Intermediate Hamiltonians for a sum of two powers

In the continuum in three dimensions, H = −∇² + V(r) (ħ = 1, mass ½), with V(r) = r^(5/2) + 0.2r. Bound the lowest level E with ℓ = 0 and with ℓ = 1, by splitting off a solvable harmonic Hamiltonian H₀ and projecting the rest on N functions. Errors, in brackets, are relative to the kinetic energy.

Bounds are rounded outwards (lower ones down, upper ones up). Errors come from the printed numbers.

Write H = H₀ + W with W > 0. By Cauchy–Schwarz, W ≥ Σ|i⟩(B⁻¹)ᵢⱼ⟨j| for any N functions, where Bᵢⱼ = ⟨i|1/W|j⟩. Bazley takes H₀'s lowest eigenstates, so the levels are bounded below by those of an N×N matrix, but capped at the first level of H₀ that is left out. Ritz's upper bound uses ⟨i|W|j⟩ in place of B⁻¹. Integrals and eigenvalues are enclosed in interval arithmetic, and errors are measured from the middle of a validated node count's interval. The tables give that matrix's lowest eigenvalue, the cap, and the resulting bounds.

For ℓ = 0, 3.44758590 < E < 3.44758592, with a kinetic energy near 1.85, and the next level is between 8.605768 and 8.605769, with a kinetic energy near 4.68. The base potential r² leaves W = 0.2r − r² + r^(5/2). H₀'s levels begin 3, 7 and 11, and its first two reduced radial functions are r e^(−r²/2) and (1 − 2r²/3)r e^(−r²/2). In the first, ⟨1/W⟩ ≈ 10.062554, whose inverse 0.0993783 replaces ⟨W⟩ ≈ 0.540515. For N = 2, with normalized functions, B ≈ [[10.062554, 8.3399263], [8.3399263, 8.7253952]] and B⁻¹ ≈ [[0.478225, −0.457098], [−0.457098, 0.551512]].
N | matrix's lowest | cap | lower | Ritz | lower, next level
1 | 3.099 | 7 | 3.09 (19%) | 3.541 (5.0%) | 7.00 (34%)
2 | 3.4276 | 11 | 3.427 (1.1%) | 3.44817 (0.032%) | 7.60 (21%)
3 | 3.4360 | 15 | 3.436 (0.63%) | 3.44797 (0.021%) | 8.556 (1.1%)
4 | 3.44544 | 19 | 3.4454 (0.12%) | 3.447681 (0.0051%) | 8.581 (0.53%)
6 | 3.4475116 | 27 | 3.447511 (0.0040%) | 3.4475879 (0.00011%) | 8.6034 (0.051%)

Lowering the base to r² − 6 makes W more nearly constant, but lowers the caps. In its lowest state, ⟨1/W⟩ ≈ 0.1544304, whose inverse 6.47541 replaces ⟨W⟩ ≈ 6.54052. For N = 2, with normalized functions, B ≈ [[0.1544304, 0.01369049], [0.01369049, 0.1307108]] and B⁻¹ ≈ [[6.53610, −0.684583], [−0.684583, 7.72218]].
N | matrix's lowest | cap | lower | Ritz | lower, next level
1 | 3.4754 | 1 | 1.00 (132%) | 3.541 (5.0%) | 1.00 (163%)
2 | 3.447254 | 5 | 3.44725 (0.018%) | 3.44817 (0.032%) | 5.00 (77%)
3 | 3.447265 | 9 | 3.44726 (0.018%) | 3.44797 (0.021%) | 8.6044 (0.029%)
4 | 3.447482 | 13 | 3.44748 (0.0057%) | 3.447681 (0.0051%) | 8.60526 (0.011%)
6 | 3.44758218 | 21 | 3.4475821 (0.00021%) | 3.4475879 (0.00011%) | 8.60562 (0.0032%)
The cap sets the lower bound on E at N = 1.
The lowered base gives the better lower bound on E at N = 2, 3, 4 and 6.

For ℓ = 1, 5.90712277 < E < 5.90712278, with a kinetic energy near 3.19, and the next level is between 11.272786 and 11.272787, with a kinetic energy near 6.15. With the base r², H₀'s levels begin 5, 9 and 13, and its first two reduced radial functions are r²e^(−r²/2) and (1 − 2r²/5)r²e^(−r²/2). In the first, ⟨1/W⟩ ≈ 3.253033, whose inverse 0.307405 replaces ⟨W⟩ ≈ 1.12811. For N = 2, with normalized functions, B ≈ [[3.2530332, 2.9990535], [2.9990535, 3.8900768]] and B⁻¹ ≈ [[1.06280, −0.819363], [−0.819363, 0.888752]].
N | matrix's lowest | cap | lower | Ritz | lower, next level
1 | 5.307 | 9 | 5.30 (19%) | 6.13 (7.0%) | 9.00 (37%)
2 | 5.8947 | 13 | 5.894 (0.41%) | 5.9117 (0.14%) | 10.05 (20%)
3 | 5.8954 | 17 | 5.895 (0.38%) | 5.90742 (0.0093%) | 11.12 (2.5%)
4 | 5.90379 | 21 | 5.9037 (0.11%) | 5.90729 (0.0052%) | 11.255 (0.29%)
6 | 5.907002 | 29 | 5.90700 (0.0038%) | 5.9071270 (0.00013%) | 11.2691 (0.060%)

Lowering the base to r² − 6 makes W more nearly constant, but lowers the caps. In its lowest state, ⟨1/W⟩ ≈ 0.1432521, whose inverse 6.98070 replaces ⟨W⟩ ≈ 7.12811. For N = 2, with normalized functions, B ≈ [[0.14325212, 0.018536468], [0.018536468, 0.12095820]] and B⁻¹ ≈ [[7.121926, −1.091413], [−1.091413, 8.434574]].
N | matrix's lowest | cap | lower | Ritz | lower, next level
1 | 5.9807 | 3 | 3.00 (91%) | 6.13 (7.0%) | 3.00 (135%)
2 | 5.906449 | 7 | 5.90644 (0.021%) | 5.9117 (0.14%) | 7.00 (69%)
3 | 5.906829 | 11 | 5.90682 (0.0095%) | 5.90742 (0.0093%) | 11.00 (4.4%)
4 | 5.906954 | 15 | 5.90695 (0.0054%) | 5.90729 (0.0052%) | 11.27217 (0.010%)
6 | 5.90711576 | 23 | 5.9071157 (0.00022%) | 5.9071270 (0.00013%) | 11.27255 (0.0038%)
The cap sets the lower bound on E at N = 1.
The lowered base gives the better lower bound on E at N = 2, 3, 4 and 6.